Closed-form bounds for o-xylylene in the Hubbard model

The molecule is C₈H₈, with the SMILES C=C1C=CC=CC1=C. Its eight carbons, numbered in that order, have one π orbital each, and the eight bonds are 1–2–…–8 and 2–7. The Hamiltonian is H = −t Σ hᵢⱼ + U Σ nᵢ↑nᵢ↓, where hᵢⱼ = Σσ (c†ᵢσ cⱼσ + h.c.) hops along a bond. Here t = 1 and U = 8, so energies are in units of t.

We bracket E₀, the lowest energy of this finite lattice model with eight π electrons, from the bond graph and its spectrum. Working figures are rounded, while bounds come from interval arithmetic.

Bounds are rounded outwards (lower ones down, upper ones up), and working figures to the nearest. Gaps and percentages come from the printed bounds.

The graph is bipartite, with the four atoms 1, 3, 5 and 7 on one sublattice and four on the other, so by Lieb's theorem the ground state has spin 0. Its adjacency matrix A has no zero eigenvalues, and the eigenvalues are ±x, where y = x² solves y⁴ − 8y³ + 18y² − 13y + 1 = 0. So x = 2.1935, 1.2950, 1.1935 and 0.2950. Dropping the repulsion gives E₀ ≥ −2Σx ≥ −9.954.

At half filling the repulsion equals 4Σ(nᵢ − 1)². Give each atom all of its repulsion and half of each hop. Its d neighbours act as one orbital with hopping √d/2, so that star's lowest energy is 2 − √(4 + d). With two of degree 1, four of degree 2 and two of degree 3, E₀ ≥ −2×0.2361 − 4×0.4495 − 2×0.6458 = −3.5618.

Langer and Mattis's bound splits H − 16 by spin, into two copies of Tσ + 2Σsᵢ(nᵢσ − ½), where Tσ is one spin's hopping and sᵢ = 2nᵢ,−σ − 1 = ±1 is conserved. With s the diagonal matrix of those signs, each is at least −½tr√(A² + 4 − 2(As + sA)). Changing sign on one sublattice reverses only the last term, so by concavity it can be dropped:
E₀ ≥ 16 − tr√(A² + 4) ≈ 16 − 2(2.9684 + 2.3827 + 2.3290 + 2.0216) = −3.4034, and the certified bound is E₀ ≥ −3.404.

For upper bounds, let the two spins fill the negative levels of −A with opposite staggered potentials ±Δ. At Δ = 3.8, with ω = √(x² + Δ²), each eigenvalue ±x contributes −x²/ω to the hopping energy and Δ/ω to the total staggered moment.

x | eigenvalues | ω | x²/ω | Δ/ω
2.1935 | 2 | 4.388 | 1.097 | 0.866
1.2950 | 2 | 4.015 | 0.418 | 0.946
1.1935 | 2 | 3.983 | 0.358 | 0.954
0.2950 | 2 | 3.811 | 0.023 | 0.997

The hopping energy is −3.792, and the moment per atom is m = 0.9408. Each atom's double occupancy is (1 − mᵢ²)/4, and uneven moments only lower the total, so this spin-density wave's repulsion is at most 16(1 − m²) ≈ 1.838, and E₀ ≤ −1.954. A self-consistent unrestricted determinant reaches −1.961, with |n↑ − n↓| = 0.97 (1, 8), 0.94 (3, 4, 5, 6) and 0.91 (2, 7) on the atoms in brackets.

A product of singlets puts the six-electron ground state on the hexagon {2, 3, 4, 5, 6, 7} (at most −2.0481), and leaves one electron on each of atoms 1 and 8. The other two bonds average to zero, so E₀ ≤ −2.048.

With the product of singlets, −3.404 ≤ E₀ ≤ −2.048, a gap of 66% of that state's binding energy from separate atoms. The ground state is also a trial state at any other U′, with energy E₀ + (U′ − 8)D, where D = Σ⟨nᵢ↑nᵢ↓⟩. Langer and Mattis's bound is −5.656 at U′ = 3.5 and −1.253 at U′ = 25, so (−1.253 + 2.048)/17 ≤ D ≤ (−2.048 + 5.656)/4.5. The mean double occupancy D/8 therefore lies between 0.005 and 0.101.